Two-sided bounds on the π ionization energies of 2-aminothiazole

2-Aminothiazole, C₃H₄N₂S, has the SMILES Nc1nccs1, whose order numbers its heavy atoms. It is held planar, with these (y, z) in Å: N1 (0.10, 2.07), C2 (0.07, 0.70), N3 (−1.05, 0.02), C4 (−0.77, −1.33), C5 (0.55, −1.67), S6 (1.50, −0.25), H on N1 (−0.78, 2.56), H on N1 (0.96, 2.59). The other hydrogens lie on the outer bisectors, with C–H = 1.09 Å. Ĥ is the Coulomb Hamiltonian of 8 π electrons (44 more are frozen) in 6 orbitals: π₁² π₂² π₃² π₄² of Hartree–Fock (RHF) in cc-pVDZ, and the 2 virtual π combinations closest to the STO-3G space. Its rounded integrals define a finite-basis problem, not the continuum one. Energies are in eV, with totals counted from E(RHF) = −622.361 Eh. The Fock levels are π₁ −15.79 (31% on C2), π₂ −12.57 (53% on N1), π₃ −10.38 (53% on S6), π₄ −8.09 (33% on C5), π₅ 6.58 (38% on C2) and π₆ 9.42 (37% on C4). Percentages are uncertified weights of orbitals on atoms and, below, of vectors in excitations i → a of the RHF determinant (only the largest are listed).

ψ is the lowest of 105 ¹A′ states (in Cs). Bound the vertical ionization energies I₁ ≤ I₂ ≤ …, counted within each symmetry, to ²A″ states of C₃H₄N₂S⁺ in the same orbitals, with trial spaces of up to n + 1 holes and n particles (1h, 2h1p, …) and sharp floors under higher levels. Bounds are rounded outwards. Widths are taken from the printed bounds; other table entries, intermediate steps and diagnostics use unrounded values.

As exceptions, the intervals for I + ε and comparisons between bounds come from the printed numbers. In the tables, the Ritz value θ₁ is an upper bound, and so is rounded up.

A converged Temple bound fixes ψ's energy at −1.2141. Counted from there, Ritz values θ_j are upper bounds on I_j. Let W be the Gram matrix of their residuals, with W₁₁ = σ₁². Let β_m be level m + 1, rounded down after an untimed diagonalization and proved by a Cholesky factorization, so that I_(m+1) ≥ β_m. If θ_m < β_m, the eigenvalues of the m×m matrix θ_j δ_jk − W_jk/√((β_m − θ_j)(β_m − θ_k)) are lower bounds on I₁ to I_m (Lehmann; Temple for m = 1).

²A″ has 210 states, beginning with 91% π₄ hole, 88% π₃ hole, 79% π₂ hole and 53% π₁ hole, and β₁ = 9.71, β₂ = 11.54 and β₃ = 14.11. The bare π₄ hole has θ = 8.094 + 1.214, and 33% of its variance is from 2h1p terms; its largest part is 7.6% π₂ π₄ → π₅. At 3h2p, θ₁ = 8.023, θ₂ = 9.791, W₁₁ = 1.692, W₂₂ = 2.716 and |W₁₂| = 0.3124. Temple gives I₁ ≥ 8.023 − 1.692/(9.71 − 8.023) > 7.01. For m = 2 the diagonal is 8.023 − 1.692/3.517 = 7.54 and 9.791 − 2.716/1.749 = 8.24, and the coupling 0.3124/√(3.517×1.749) = 0.126, so I₁ ≥ 7.51 and I₂ ≥ 8.26.
space | size | ms | θ₁ | σ₁ | I₁ ≥ (m = 1) | I₁ ≥ (m = 2) | I₁ ≥ (m = 3) | I₂ without β₁ | I₃ without β₂
1h | 4 | 0.7 | 9.31 | 5.04 | −54.01 | – | −92.33 | [−1.88, 11.60] | [4.35, 13.79]
2h1p | 36 | 0.4 | 8.73 | 4.31 | −10.19 | −19.57 | −3.71 | [3.84, 10.77] | [5.48, 12.65]
3h2p | 120 | 1 | 8.03 | 1.30 | 7.01 | 7.51 | 7.73 | [9.15, 9.80] | [10.41, 11.64]
4h3p | 190 | 2 | 7.986 | 0.641 | 7.747 | 7.869 | 7.915 | [9.51, 9.74] | [11.21, 11.58]
At 3h2p, m = 3 is 3.4 times as tight as Temple.

The best bounds, including those from β, compare with Koopmans' theorem (ε is the Fock level, as rounded) as follows, for the distinct tabulated levels enclosed to within 2 eV:
state | largest part | I | width/I | Koopmans' −ε | I + ε
1 ²A″ | 91% π₄ hole | [7.915, 7.986] | 0.89% | 8.09 | [−0.175, −0.104]
2 ²A″ | 88% π₃ hole | [9.71, 9.74] | 0.31% | 10.38 | [−0.67, −0.64]
3 ²A″ | 79% π₂ hole | [11.54, 11.58] | 0.35% | 12.57 | [−1.03, −0.99]